A ring of 22 squares around 1/3 of a flux quantum

· A B C D E ·
· F G H ○ I ·
· J ○ ○ ○ K ·
L M ○ N O P Q
R S T U V · ·

A flux f = 1/3 threads the hole ○, and the lettered unit squares are field-free, with Neumann walls. Bound the lowest eigenvalue λ₁ of the continuum magnetic Laplacian.

Bounds, including those on the difference between two levels, are rounded outwards (lower ones down, upper ones up). Gaps and that difference come from the printed bounds.

For an upper bound, let ψ have constant modulus, and let its phase change only across the strips from the hole to the outside: D, I, J, K and T of length 1; BG, CH, LM, NU and OV of length 2; FGH of length 3; NOPQ of length 4. They cross at right angles in G, H, N and O, and add like resistors, to Σ1/length = 97/12, so λ₁ ≤ (2π/3)²/(22×97/12) ≤ 0.0247.

From below, split ψ into its means on the squares and a remainder, which costs at least π². That gives 1/λ₁ ≤ 1/a + 1/π², where a is the lowest level of the squares' graph Laplacian, with the phase 2π/3 on ST. Less 0.0149, that matrix has these Gaussian pivots:

square | neighbours | diagonal | pivot
A | B F | 1.9851 | 1.985
B | A C G | 2.9851 | 2.481
C | B D H | 2.9851 | 2.582
D | C E | 1.9851 | 1.598
E | D I | 1.9851 | 1.359
F | A G J | 2.9851 | 2.357
G | B F H | 2.9851 | 1.838
H | C G | 1.9851 | 0.582
I | E K | 1.9851 | 1.143
J | F M | 1.9851 | 1.081
K | I P | 1.9851 | 1.078
L | M R | 1.9851 | 1.985
M | J L S | 2.9851 | 1.529
N | O U | 1.9851 | 1.985
O | N P V | 2.9851 | 2.481
P | K O Q | 2.9851 | 1.638
Q | P | 0.9851 | 0.375
R | L S | 1.9851 | 1.311
S | M R T | 2.9851 | 0.948
T | S U | 1.9851 | 0.930
U | N T V | 2.9851 | 1.290
V | O U | 1.9851 | 0.0017

All 22 are positive, so a > 0.0149 and λ₁ ≥ 0.0148. On Crouzeix–Raviart triangles of diameter h:

h | edges | Liu's bound | linear Ritz | gap/Ritz | time
1 | 150 | 0.0164 | 0.0203 | 19% | 20 ms
1/2 | 564 | 0.0174 | 0.0190 | 8.4% | 40 ms
1/4 | 2184 | 0.01781 | 0.01843 | 3.4% | 60 ms
1/8 | 8592 | 0.01799 | 0.01824 | 1.4% | 0.4 s

Given Liu's bound on a higher level, Lehmann–Goerisch with quartic elements encloses two.

f | graph bound | given | λ₁ | λ₂ | strips' bound
1/10 | 0.00135 | λ₃ ≥ 0.197 | 0.001646 to 0.001647 | 0.1225 to 0.1226 | 6π²/26675 ≤ 0.00222
1/5 | 0.00542 | λ₃ ≥ 0.223 | 0.006569 to 0.006570 | 0.1006 to 0.1007 | 24π²/26675 ≤ 0.00888
3/10 | 0.0120 | λ₃ ≥ 0.25 | 0.01470 to 0.01471 | 0.07867 to 0.07868 | 54π²/26675 ≤ 0.0200
1/3 | 0.0148 | λ₃ ≥ 0.258 | 0.01810 to 0.01811 | 0.07178 to 0.07179 | 8π²/3201 ≤ 0.0247
2/5 | 0.0212 | λ₃ ≥ 0.273 | 0.02585 to 0.02586 | 0.05889 to 0.05891 | 96π²/26675 ≤ 0.0356
9/20 | 0.0264 | λ₃ ≥ 0.28 | 0.03223 to 0.03224 | 0.05033 to 0.05034 | 243π²/53350 ≤ 0.0450
1/2 | 0.0299 | λ₃ ≥ 0.283 | 0.03668 to 0.03669 | 0.04515 to 0.04516 | 6π²/1067 ≤ 0.0555

At f = 1/2 they avoid crossing by 0.00846 to 0.00848, and the lower quartic state has these probabilities, in percent and uncertified:

  · 6.3 5.5 4.0 2.0 0.6   ·
  · 6.7 5.8 4.8   ○ 0.1   ·
  · 7.5   ○   ○   ○ 0.5   ·
8.3 7.9   ○ 4.0 2.8 1.5 1.3
8.3 7.7 6.2 4.6 3.6   ·   ·